Error bounds on the C1–C2 spin correlation in triplet tetramethyleneethane

Tetramethyleneethane, C₆H₈, is the planar all-trans zigzag CH₂–C(CH₂)–C(CH₂)–CH₂, numbered 1 to 4 in that order, with C5 on C2 and C6 on C3. Its chain bonds lie in the yz plane at ±30° to +y, with the even atoms towards +z, and all its angles are 120°. Its bonds, and their symmetric copies, are C1–C2 = 1.40, C2–C3 = 1.53, C2–C5 = 1.40 and C–H = 1.09 Å. Ĥ is the Coulomb Hamiltonian of 6 π electrons (38 more are frozen) in 6 orbitals: π₁² π₂² π₃¹ π₄¹ of Hartree–Fock (ROHF) in cc-pVDZ, and the 2 virtual π combinations closest to the STO-3G space. Its rounded integrals define a finite-basis problem, not the continuum one. Energies are in mEh, with totals counted from E(ROHF) = −231.740 Eh. The spin-averaged Fock levels are π₁ −466 (30% each on C2 and C3), π₂ −359 (19% each on C2 and C3), π₃ −117, π₄ −91, π₅ 266 (20% each on C2 and C3) and π₆ 419 (31% each on C2 and C3). Percentages are uncertified weights of orbitals on atoms and, below, of vectors in excitations i → a of the ROHF determinant (only the largest are listed).

ψ is the lowest of 99 ³Bu states (in C₂h), and A is the C1–C2 spin correlation, the scalar product of the π spins on the two atoms, averaged over its C₂h images. Operators are projected on these states. Atomic orbitals are the valence STO-3G functions, projected on the active orbitals and Löwdin-orthogonalized. Enclose ⟨A⟩ in ψ from the means E, a and standard deviations σ, Δ of Ĥ, A in trial states φ: Ritz vectors in the Hartree–Fock determinant's Krylov spaces. A sharp floor under the second level may be used. Bounds are rounded outwards. Widths are taken from the printed bounds; other table entries, intermediate steps and diagnostics use unrounded values.

As an exception, ratios quoted in the text come from the printed numbers. Bounds on sin θ are rounded up, and the worst-case cos θ down.

On the ³Bu states, verified factorizations give A₋ = −0.75 ≤ A ≤ A₊ = 0.25. The determinant's Δ² = 0.253² is 14% π₁ π₂ → π₅ π₆, 8.2% π₃ → π₆ and 7.8% π₁ → π₄, and its σ² = 207² is 21% π₁ π₂ → π₅ π₆, 18% π₁ → π₅ and 17% π₂ → π₆. The second ³Bu level (55% π₂ → π₃), rounded down, is β = 44. A verified Cholesky factorization of Ĥ − β plus a rank-one term proves that only ψ lies below it (this step needs the whole matrix, and is not timed below).

Write ψ = φ cos θ + χ sin θ, with χ ⊥ φ. Any admixture of levels above β adds to the spread of φ's energy, so (Temple, Eckart) tan θ ≤ σ/(β − E), which for Krylov 2 is 93.61/(44 + 64.3): at worst, sin θ = 0.654 and cos θ = 0.7564. If B ⪰ 0 has mean b in φ, Cauchy–Schwarz gives ⟨B⟩ ≥ ⟨ψ|B|φ⟩²/b ≥ (b cos θ − Δ sin θ)²/b for a positive bracket (Weinhold). Here a = −0.274 and Δ = 0.2875. For B = A + 0.75 the bracket is 0.476×0.7564 − 0.2875×0.654 = 0.172, so ⟨A⟩ ≥ −0.75 + 0.172²/0.476 ≈ −0.69. For B = 0.25 − A the bracket is 0.524×0.7564 − 0.2875×0.654 = 0.208, so ⟨A⟩ ≤ 0.25 − 0.208²/0.524 ≈ 0.17.

The same steps for each trial state, with the milliseconds taken to find it, give:
φ | dimension | ms | E | σ | a | Δ | sin θ ≤ | lower | upper
ROHF | 1 | <0.1 | 0.0 | 207 | −0.178 | 0.253 | 0.979 | A₋ | A₊
Krylov 2 | 2 | 0.4 | −64.3 | 93.6 | −0.274 | 0.288 | 0.654 | −0.69 | 0.17
Krylov 4 | 4 | 0.7 | −74.3 | 11.2 | −0.291 | 0.297 | 0.0942 | −0.35 | −0.23
Krylov 6 | 6 | 0.9 | −74.5 | 3.90 | −0.289 | 0.297 | 0.0329 | −0.310 | −0.269
Krylov 8 | 8 | 1 | −74.6 | 0.729 | −0.2892 | 0.297 | 0.00615 | −0.2929 | −0.2855
Krylov 12 | 12 | 1 | −74.6 | 0.0156 | −0.28921 | 0.297 | 0.000132 | −0.28929 | −0.28912

The ROHF value, −0.178428, is first excluded by Krylov 4, and Krylov 12 proves that correlation in this space lowers ⟨A⟩ by 0.11069 to 0.11087. ⟨A⟩ is negative, as Krylov 4 is the first to prove. Since separable states of two orbitals cannot go below −1/4, these two are entangled. The width at Krylov 12 is 0.15% of 0.111, the distance from ROHF's −0.178 to the uncertified true −0.289.

Diagonalization (uncertified) gives E₀ = −74.57 and ⟨A⟩ = −0.289208, and locates the slack. For some of the trial states, the table compares the bound on sin θ that an exact E₀ would allow with the true value, and then shows what the error χ is made of and how much it changes ⟨A⟩:
φ | E − E₀ | Eckart's √((E − E₀)/(β − E₀)) | true sin θ | χ | unsigned cosine of χ and (A − a)φ | linear term, sin 2θ ⟨χ, Aφ⟩ | ⟨A⟩ − a
Krylov 2 | 10 | 0.30 | 0.12 | 67% doubles | 0.23 | −0.016 | −0.015
Krylov 4 | 0.22 | 0.044 | 0.026 | 75% doubles | 0.096 | 0.0015 | 0.0016
Krylov 6 | 0.025 | 0.015 | 0.0082 | 56% doubles | 0.034 | 0.00017 | 0.00018
Krylov 8 | 0.00065 | 0.0024 | 0.0010 | 60% doubles | 0.013 | −8.1×10⁻⁶ | −7.7×10⁻⁶

At Krylov 4, the bound on sin θ is 3.6 times the truth: it allows for an error only 119 above E₀, while the root-mean-square excitation is 438.

With Krylov 12's sin θ ≤ 0.000132, the same quantity at some other places (* averaged over equivalent places) is bounded too:
place | range | ROHF | a | Δ | lower | upper
C2–C3 | [−0.75, 0.25] | −0.0177 | −0.02337 | 0.297 | −0.02345 | −0.02329
C1–C3* | [−0.75, 0.25] | −1×10⁻⁵ | −0.00781 | 0.247 | −0.00788 | −0.00774
C1–C4 | [−0.75, 0.25] | 0.0581 | 0.06496 | 0.280 | 0.06488 | 0.06504
C1–C5* | [−0.75, 0.25] | 0.0937 | 0.151610 | 0.0868 | 0.151587 | 0.151633
C1–C6* | [−0.75, 0.25] | 0.0581 | 0.06251 | 0.194 | 0.06245 | 0.06256

This proves the order C1–C2 < C2–C3 < C1–C3 < C1–C6 < C1–C4 < C1–C5.

Varying C2–C3, with new orbitals, Krylov 12 gives:
C2–C3 | β − E | σ | sin θ ≤ | range | a | Δ | lower | upper
1.30 Å | 92 | 0.0237 | 0.000256 | [−0.75, 0.25] | −0.26949 | 0.301 | −0.26965 | −0.26933
1.53 Å | 119 | 0.0156 | 0.000132 | [−0.75, 0.25] | −0.28921 | 0.297 | −0.28929 | −0.28912
1.70 Å | 130 | 0.0117 | 9.05×10⁻⁵ | [−0.75, 0.25] | −0.29613 | 0.296 | −0.29619 | −0.29607
1.80 Å | 134 | 0.00954 | 7.13×10⁻⁵ | [−0.75, 0.25] | −0.298671 | 0.296 | −0.298714 | −0.298628

So ⟨A⟩ falls at each step from 1.30 Å to 1.80 Å.